Entropy of a four-state model with exclusions up to second neighbours on the square lattice

Each site of the infinite square lattice is in one of the states a, b, c, d. Nearest neighbours may not form the pairs cc or dd, and diagonal neighbours may not form the pairs aa, ab, ad, cd or dd, in either order. All allowed configurations have weight 1. Bound κ = lim Z^(1/N), where Z sums these weights on a rectangle of N sites with free boundaries. The entropy per site is ln κ.

Bounds are rounded outwards (lower ones down, upper ones up). Gaps and percentages come from the printed numbers.

Let λₙ and μₙ be the growth factors of Z per row on an open strip and on a cylinder, with rows of n sites. Building Z column by column instead uses a matrix S that is symmetric, because the weights are mirror symmetric. Rayleigh's principle for S, with half of a strip as trial vector, gives κ^(n−m) ≥ λₙ/λₘ for odd m < n, and tr Sⁿ gives κⁿ ≤ μₙ for even n (Calkin–Wilf).

Each growth factor is the top eigenvalue of a transfer matrix T. Rows equivalent under spatial symmetry form one class, as do those joined by a slash, which continue alike. Entry (i, j) sums the weights of all rows of class j that can follow one of class i. Rows that are forbidden, or that nothing can follow, are left out.

Strip of 1, on a/b, c, d: T = [2 1 1; 2 0 1; 2 1 0] has the characteristic factor x² − 3x − 2, so λ₁ = (3 + √17)/2 ≈ 3.5616.
Strip of 2, on ab, ad, bb, bc, bd, cd: T = [0 0 0 1 0 1; 0 0 0 1 0 0; 0 0 1 2 2 2; 1 1 1 1 1 1; 0 0 1 1 0 0; 1 0 1 1 0 0] maps (15, 9, 52, 38, 21, 25) to (63, 38, 220, 160, 90, 105), so 63/15 ≤ λ₂ ≤ 90/21. Numerically, λ₂ ≈ 4.2233. Closing it changes nothing, so μ₂ = λ₂.
Strip of 3, on aba/abb/abc, ada/adb/adc, bab, bad/dad, bbb, bbc, bbd, bcb, bcd/dcd, bdb/bdc, cbc, cbd, cdc, dbd: T = [0 0 0 0 0 0 0 1 3 0 0 0 0 0; 0 0 0 0 0 0 0 1 0 0 0 0 0 0; 0 0 0 0 0 0 0 0 0 0 1 0 1 0; 0 0 0 0 0 0 0 0 0 0 1 0 0 0; 0 0 0 0 1 2 2 1 3 3 1 2 1 1; 0 0 0 0 1 1 2 1 3 0 0 1 0 1; 0 0 0 0 1 2 1 0 0 0 1 1 0 0; 5 5 0 0 1 2 0 0 0 3 1 0 1 0; 5 0 0 0 1 2 0 0 0 0 1 0 0 0; 0 0 0 0 1 0 0 1 0 0 0 0 0 0; 0 0 1 3 1 0 2 1 3 0 0 0 0 1; 0 0 0 0 1 1 1 0 0 0 0 1 0 0; 0 0 1 0 1 0 0 1 0 0 0 0 0 0; 0 0 0 0 1 2 0 0 0 0 1 0 0 0] maps (73, 22, 26, 19, 252, 175, 117, 178, 138, 53, 155, 76, 56, 93) to (592, 178, 211, 155, 2043, 1422, 950, 1447, 1122, 430, 1254, 620, 456, 757), so 1254/155 ≤ λ₃ ≤ 620/76. Numerically, λ₃ ≈ 8.1201.
Cylinder of 3, on bbb, bbc, bbd/bcd: T = [1 3 9; 1 2 3; 1 1 0] has the characteristic factor x³ − 3x² − 13x + 3, so μ₃ ≈ 5.3324.
Cylinder of 4, on abab/abbb/abcb, abad/abbd/abcd/adad/adbd/adcd, bbbb, bbbc, bbbd, bbcd/bdbd/bdcd, bcbc, bcbd, bcdc/cdcd: T = [0 0 0 0 0 0 1 0 3; 0 0 0 0 0 0 1 0 0; 0 0 1 4 4 14 2 4 6; 0 0 1 3 2 7 1 1 3; 0 0 1 2 1 0 1 1 0; 0 0 1 2 0 0 1 0 0; 5 15 1 2 2 7 1 0 3; 0 0 1 1 1 0 0 1 0; 5 0 1 2 0 0 1 0 0] maps (24, 10, 181, 105, 51, 44, 116, 32, 54) to (278, 116, 2105, 1216, 590, 507, 1349, 369, 627), so 507/44 ≤ μ₄ ≤ 2105/181. Numerically, μ₄ ≈ 11.590.

Each eigenvalue lies between a Rayleigh quotient and the largest ratio (Tv)ᵢ/vᵢ of a positive vector (Collatz–Wielandt), and what follows uses those enclosures unrounded, or the exact values. The table takes the best m, and gives the least gap so far in ln κ over the entropy, Δ ≈ 0.594 per site. The time at n = 5 includes finding μ₅.
n | m | κ ≥ | κ ≤ | gap/Δ | time
2 | 1 | 1.1857 | 2.0551 | 93% | <0.01 s
3 | 1 | 1.5099 | – | 52% | <0.01 s
4 | 3 | 1.7511 | 1.8452 | 8.8% | <0.01 s
5 | 3 | 1.7923 | – | 4.9% | 0.01 s
6 | 5 | 1.7961 | 1.8192 | 2.2% | 0.04 s
7 | 5 | 1.8059 | – | 1.2% | 0.04 s
8 | 7 | 1.8061 | 1.8132 | 0.66% | 1 s
9 | 7 | 1.8086 | – | 0.43% | 1 s

Parity matters here: λ₃/λ₂ = 1.923 exceeds κ and μ₃^(1/3) = 1.747 is below κ. The trial vector may also weight the states a, b, c, d along each side of the strip: (0, 2, 2, 1) lifts √(λ₃/λ₁) from 1.5099 to 1.7909, and (1, 4, 4, 2) lifts √(λ₅/λ₃) from 1.7923 to 1.8086.

Altogether 1.8086 ≤ κ ≤ 1.8132, so 0.5925 ≤ ln κ ≤ 0.5951. Averaging each interaction independently, like Pauling, gives κ ≈ 4 × (7/8)² × 1/4 = 0.76563, whose logarithm lies 145% of Δ below the lower bound.